A wire network of seven cells at flux 1/3 per square

· 1 · · ·
2 2 3 4 5
6 6 3 7 7

Equal digits mark the unit squares of one cell, and thin wires follow the cells' outlines. With f = 1/3 flux quanta per square, bound the lowest eigenvalue λ of (−i d/ds − a)², where a is the vector potential along a wire and junctions are Kirchhoff. In a superconductor, λ sets the Little–Parks shift of Tc.

Bounds are rounded outwards (lower ones down, upper ones up). Percentages come from the printed bounds.

From the picture's lower left corner, the junctions are at A(1, 2), B(2, 2), C(3, 2), D(4, 2), E(0, 1), F(2, 1), G(3, 1), H(4, 1), I(5, 1), J(2, 0), K(3, 0). A ring of length P whose flux is δ from an integer costs at least (2πδ/P)². Share out each wire's kinetic energy among rings:

cells enclosed | wires | P | flux | level | share | share×level ≥
1 | AB AB′ | 4 | 1/3 | π²/36 | 1/2 | 0.1370
2 | AB AE BF EF | 6 | 2/3 | π²/81 | 1/2 | 0.0609
3 | BC BF CG FJ GK JK | 6 | 2/3 | π²/81 | 1/2 | 0.0609
4 | CD CG DH GH | 4 | 1/3 | π²/36 | 1/2 | 0.1370
5 | DH DI HI | 4 | 1/3 | π²/36 | 1/2 | 0.1370
6 | EF EJ FJ | 6 | 2/3 | π²/81 | 1/2 | 0.0609
7 | GH GK HI IK | 6 | 2/3 | π²/81 | 1/2 | 0.0609
1, 2, 3, 4, 5, 6, 7 | AB′ AE BC CD DI EJ IK JK | 16 | 11/3 | π²/576 | 1/2 | 0.0085

No wire's shares may exceed 1 in all, and each wire collects share×level from every ring through it. The phase θ is for later.

wire | cells beside it | ℓ | θ = 2πf∫x dy | share used | cost per probability
AB | 1, 2 | 1 | 0 | 1 | 0.1370 + 0.0609 = 0.1979
AB′ | 1 | 3 | −2π/3 | 1 | 0.1370 + 0.0085 = 0.1455
AE | 2 | 2 | 0 | 1 | 0.0609 + 0.0085 = 0.0694
BC | 3 | 1 | 0 | 1 | 0.0609 + 0.0085 = 0.0694
BF | 2, 3 | 1 | −4π/3 | 1 | 0.0609 + 0.0609 = 0.1218
CD | 4 | 1 | 0 | 1 | 0.1370 + 0.0085 = 0.1455
CG | 3, 4 | 1 | −2π | 1 | 0.0609 + 0.1370 = 0.1979
DH | 4, 5 | 1 | −8π/3 | 1 | 0.1370 + 0.1370 = 0.2740
DI | 5 | 2 | −10π/3 | 1 | 0.1370 + 0.0085 = 0.1455
EF | 2, 6 | 2 | 0 | 1 | 0.0609 + 0.0609 = 0.1218
EJ | 6 | 3 | 0 | 1 | 0.0609 + 0.0085 = 0.0694
FJ | 3, 6 | 1 | −4π/3 | 1 | 0.0609 + 0.0609 = 0.1218
GH | 4, 7 | 1 | 0 | 1 | 0.1370 + 0.0609 = 0.1979
GK | 3, 7 | 1 | −2π | 1 | 0.0609 + 0.0609 = 0.1218
HI | 5, 7 | 1 | 0 | 1 | 0.1370 + 0.0609 = 0.1979
IK | 7 | 3 | −10π/3 | 1 | 0.0609 + 0.0085 = 0.0694
JK | 3 | 1 | 0 | 1 | 0.0609 + 0.0085 = 0.0694

The cheapest wire bounds the whole, so λ ≥ 0.0694, set by AE, BC, EJ, IK and JK. From above, London's trial state has constant modulus. If its phase winds (0, 1, 1, 0, 0, 1, 1) times around the cells, its loop currents 2πj obey Kirchhoff's equations, with lengths as resistances and winding − flux as the source:

4j₁ − j₂ = −1/3
−j₁ + 6j₂ − j₃ − 2j₆ = 1 − 2/3
−j₂ + 6j₃ − j₄ − j₆ − j₇ = 1 − 2/3
−j₃ + 4j₄ − j₅ − j₇ = −1/3
−j₄ + 4j₅ − j₇ = −1/3
−2j₂ − j₃ + 6j₆ = 1 − 2/3
−j₃ − j₄ − j₅ + 6j₇ = 1 − 2/3

Thus j ≈ (−0.060199, 0.092537, 0.081963, −0.075480, −0.091872, 0.100062, 0.041324), and Σj×(right side) ≈ 0.18115. Times 4π², over the total length 26, this gives λ ≤ 0.2751. The windings (0, 1, 1, 0, 0, 0, 1) give the next-lowest value, 0.2776.

Solving on each wire gives an exact count. The levels below k² number Σ⌊kℓ/π⌋ plus the negative pivots of the Hermitian matrix with diagonal Σ cot kℓ and off-diagonals −Σexp(iθ)/sin kℓ.

Here every kℓ is below π, so only the pivots count.

k | pivots, A to K | count
0.4638 | 2.93, 4.90, 4.98, 3.74, 0.971, 1.69, 4.36, 3.70, 1.59, 1.81, 0.0026 | 0
0.4639 | 2.93, 4.89, 4.98, 3.74, 0.970, 1.68, 4.36, 3.69, 1.59, 1.80, −0.00062 | 1

The count gives 0.215110 ≤ λ ≤ 0.215204. The rings reach 32% of that upper bound, and London's exceeds it by 28%.

The three methods at this and other fields:

flux f | rings' bound, best shares | λ | London's bound | windings
1/12 | 0.0401 | 0.0806 to 0.0807 | 0.0847 | (0, 0, 0, 0, 0, 0, 0)
1/6 | 0.0807 | 0.181 to 0.182 | 0.225 | (0, 0, 1, 0, 0, 0, 0)
1/4 | 0.114 | 0.229 to 0.230 | 0.278 | (0, 1, 1, 0, 0, 0, 1)
1/3 | 0.0708 | 0.215110 to 0.215204 | 0.276 | (0, 1, 1, 0, 0, 1, 1)
5/12 | 0.0503 | 0.135 to 0.136 | 0.258 | (0, 1, 1, 0, 0, 1, 1)
1/2 | 0.0687 | 0.0999 to 0.1000 | 0.253 | (0, 1, 1, 1, 0, 1, 1)